Sharing the kinetic energy among the terms of the potential −0.25/r^(3/2) + r⁶

In the continuum in three dimensions, H = −∇² + V(r) (ħ = 1, mass ½), with V(r) = −0.25/r^(3/2) + r⁶. Bound the lowest level E for ℓ = 1, ℓ = 3 and ℓ = 5 by splitting H into two one-term problems. Errors, in brackets, are relative to the kinetic energy.

Bounds are rounded outwards (lower ones down, upper ones up), and the scaled levels ε are rounded down. Errors come from the printed numbers.

Give each term a share x of T = −∇². The lowest level of a sum is at least the sum of the lowest levels, which by scaling are 0.00390625ε/x³ for −0.25/r^(3/2) and x^(3/4) ε for r⁶. Each ε is the level for coefficients of unit size. It depends on λ, where the centrifugal term is (λ² − ¼)/r². Validated node counts bound ε from below. The best shares make ⟨T⟩ equal in the pieces' own ground states. Next, λ²/r² can have its own shares y, so that a piece's kinetic part is proportional to x(−d²/dr² − 1/(4r²)) + yλ²/r², and its own λ is λ√(y/x). The best y make the pieces agree on ⟨1/r²⟩ too. Moments are uncertified, as is a piece's slack, which is its energy in the true state minus its lowest level. Errors are measured from the middle of the true level's interval.

For ℓ = 1, λ = 1.5, and the true level has 8.14097 < E < 8.14098, ⟨T⟩ ≈ 6.41 and ⟨1/r²⟩ ≈ 1.55. With ε = −0.00265371 and 8.46549, equal shares give −0.00008 + 5.034, or E ≥ 5.03 (49%), and ⟨T⟩ ≈ 0.000498 and 7.55. Shares 0.0469 and 0.9531 give −0.1005 + 8.1659, or E ≥ 8.065 (1.2%), with ⟨T⟩ ≈ 6.43 and 6.43, and ⟨1/r²⟩ ≈ 2.33 and 1.53. With both kinds of share:
term | x | y | own λ | ε | level | ⟨1/r²⟩ | share of slack
−0.25/r^(3/2) | 0.0051 | 0.067 | 5.4368 | −0.00000280428 | −0.08258 | 1.54 | 99%
r⁶ | 0.9949 | 0.933 | 1.4526 | 8.25163 | 8.22005 | 1.55 | 1%
This sums to E ≥ 8.1374 (0.056%), so y removes 95% of the error. The radial function r exp(−½(r/b)²) has ⟨H⟩ ≈ 2.5/b² − 0.172842/b^(3/2) + 39.375b⁶. At b = 0.614 that is 6.631 − 0.359 + 2.110, so E ≤ 8.39 (3.9%). The radial function r exp(−½(r/b)^2.7) has ⟨H⟩ ≈ 4.27857/b² − 0.237282/b^(3/2) + 6.96506b⁶. At b = 0.816 that is 6.4257 − 0.3219 + 2.0562, so E ≤ 8.160 (0.30%).

For ℓ = 3, λ = 3.5, and the true level has 18.688491 < E < 18.688492, ⟨T⟩ ≈ 14.2 and ⟨1/r²⟩ ≈ 0.840. With ε = −0.000032362 and 18.9027, equal shares give −1×10⁻⁶ + 11.24, or E ≥ 11.2 (53%), and ⟨T⟩ ≈ 6.07×10⁻⁶ and 16.9. Shares 0.0128 and 0.9872 give −0.0603 + 18.7209, or E ≥ 18.660 (0.20%), with ⟨T⟩ ≈ 14.1 and 14.2, and ⟨1/r²⟩ ≈ 1.05 and 0.839. With both kinds of share:
term | x | y | own λ | ε | level | ⟨1/r²⟩
−0.25/r^(3/2) | 0.0011 | 0.0153 | 13.053 | −0.00000001817 | −0.053326 | 0.831
r⁶ | 0.9989 | 0.9847 | 3.4750 | 18.7567 | 18.741224 | 0.840
This sums to E ≥ 18.68789 (0.0042%), so y removes 98% of the error. The radial function r³ exp(−½(r/b)^2.8) has ⟨H⟩ ≈ 9.27173/b² − 0.154408/b^(3/2) + 16.9455b⁶. At b = 0.807 that is 14.2368 − 0.2130 + 4.6805, so E ≤ 18.705 (0.12%).

For ℓ = 5, λ = 5.5, and the true level has 31.544665 < E < 31.544666, ⟨T⟩ ≈ 23.8 and ⟨1/r²⟩ ≈ 0.632. With ε = −0.00000262734 and 31.7192, equal shares give −8×10⁻⁸ + 18.86, or E ≥ 18.8 (54%), and ⟨T⟩ ≈ 4.93×10⁻⁷ and 28.3. Shares 0.006 and 0.994 give −0.0475 + 31.5764, or E ≥ 31.528 (0.070%), with ⟨T⟩ ≈ 23.8 and 23.8, and ⟨1/r²⟩ ≈ 0.738 and 0.631. With both kinds of share:
term | x | y | own λ | ε | level | ⟨1/r²⟩
−0.25/r^(3/2) | 0.00065 | 0.00671 | 17.671 | −0.00000000307608 | −0.043754 | 0.634
r⁶ | 0.99935 | 0.99329 | 5.4833 | 31.6035 | 31.588092 | 0.632
This sums to E ≥ 31.54433 (0.0014%), so y removes 98% of the error. The radial function r⁵ exp(−½(r/b)^2.8) has ⟨H⟩ ≈ 14.6491/b² − 0.120876/b^(3/2) + 34.0166b⁶. At b = 0.784 that is 23.8330 − 0.1741 + 7.8993, so E ≤ 31.559 (0.060%).